Stability against breakup of a trion on a neutral donor with hole mass 12 and electron mass 1 in a plane

Five point charges move in a continuous plane, with H = Σ pᵢ²/2mᵢ + Σᵢ<ⱼ qᵢqⱼ/rᵢⱼ and ħ = 1. Particles 1 to 5 have charges +1, +1, −1, −1, −1 and masses ∞, 12, 1, 1, 1. E is the bottom of the spectrum. No exclusion principle is imposed, as if identical particles were bosons or all had different internal states. Labels such as 13 name groups of particles. Is there a bound state, and by how much?

All bounds are rounded outwards (lower ones down, upper ones up). Percentages come from the printed numbers and, except the first trial function's, are rounded down.

By the HVZ theorem the continuum starts at the lowest breakup into two fragments. A trial energy proves binding only against lower bounds on those. A fragment with no attraction counts as 0, and a pair with attraction −g/r and ν = 1/mᵢ + 1/mⱼ has −2g²/ν. Triples are bounded below by a verified local energy (Barta) or by their pairs, and quadruples by a splitting into triples. Upper bounds come from Gaussians or from their own breakups. Rounded outwards:
13, 14, 15: g = 1, ν = 1, energy −2
23, 24, 25: g = 1, ν = 13/12, energy [−1.8462, −1.8461]
123, 124, 125: [−2.4583, −2.4371], at least 21% below its pair 13
134, 135, 145: [−2.2576, −2.2402], at least 12% below its pair 13
234, 235, 245: [−2.0758, −2.0616], at least 11% below its pair 23
1234, 1235, 1245: [−5.8941, −4.6406]
1345: [−3.0067, −2.2402]
2345: [−2.7756, −2.0616]

The breakups, up to symmetry, are:
fragments | their charges | energy
1234 + 5 | 0, −1 | [−5.8941, −4.6406]
134 + 25 | −1, 0 | [−4.1038, −4.0863]
234 + 15 | −1, 0 | [−4.0758, −4.0616]
123 + 45 | +1, −2 | [−2.4583, −2.4371]
1345 + 2 | −2, +1 | [−3.0067, −2.2402]
2345 + 1 | −2, +1 | [−2.7756, −2.0616]
345 + 12 | −3, +2 | 0
The lowest is 1234 + 5.

A first trial function is exp(−Σ aᵢⱼrᵢⱼ²), with a₁₃ = a₁₄ = a₁₅ = 0.42, a₂₃ = a₂₄ = a₂₅ = 0.37 and the rest zero. Its kinetic energy is Σaν ≈ (3 × 0.42 × 1 + 3 × 0.37 × 13/12) ≈ 2.46. Each ⟨1/r⟩ is √(2π/Ω), where Ω is the pair's resistance in a network of conductances aᵢⱼ: Ω₁₂ = 1.695, Ω₁₃ = Ω₁₄ = Ω₁₅ = 1.638, Ω₂₃ = Ω₂₄ = Ω₂₅ = 1.745, Ω₃₄ = Ω₃₅ = Ω₄₅ = 2.532. The potential energy is 1.925 − 3 × 1.959 − 3 × 1.898 + 3 × 1.575 ≈ −4.92. The total, about −2.46, is 58% short of −5.8941.

Sums of such Gaussians, symmetrized and with every aᵢⱼ locally optimized as a random search adds terms, under a growing cap on their widths, give in ball arithmetic the upper bounds U. Margins are relative, and rounded down.
Gaussians | U | margin below −5.8941 | below −4.6406 (no proof) | seconds
1 | −3.61 | −38.8% | −22.3% | 0.03
4 | −4.73 | −19.8% | 1.92% | 0.1
12 | −5.12 | −13.2% | 10.3% | 0.8
35 | −5.1909 | −12.0% | 11.8% | 2.6
100 | −5.2086 | −11.7% | 12.2% | 7.7
300 | −5.2109 | −11.6% | 12.2% | 53

The best U is 0.57 below the fragments' own upper bound, but two upper bounds prove nothing. Binding stays unproved until 1234 + 5 can be shown to lie above −5.2109. A separate splitting of H into triples gives E ≥ −8.868, so the binding energy is at most 4.23.

In the last trial state (⟨1/r⟩ is rounded so as to raise the energy, and ⟨r⟩ is uncertified):
pairs | qᵢqⱼ | ⟨1/r⟩ | ⟨r⟩ | ⟨r⟩ of the pair alone
12 | +1 | 2.2302 | 0.536 | –
13, 14, 15 | −1 | 2.9786 | 0.689 | 0.500
23, 24, 25 | −1 | 2.8380 | 0.712 | 0.542
34, 35, 45 | +1 | 1.5994 | 1.02 | –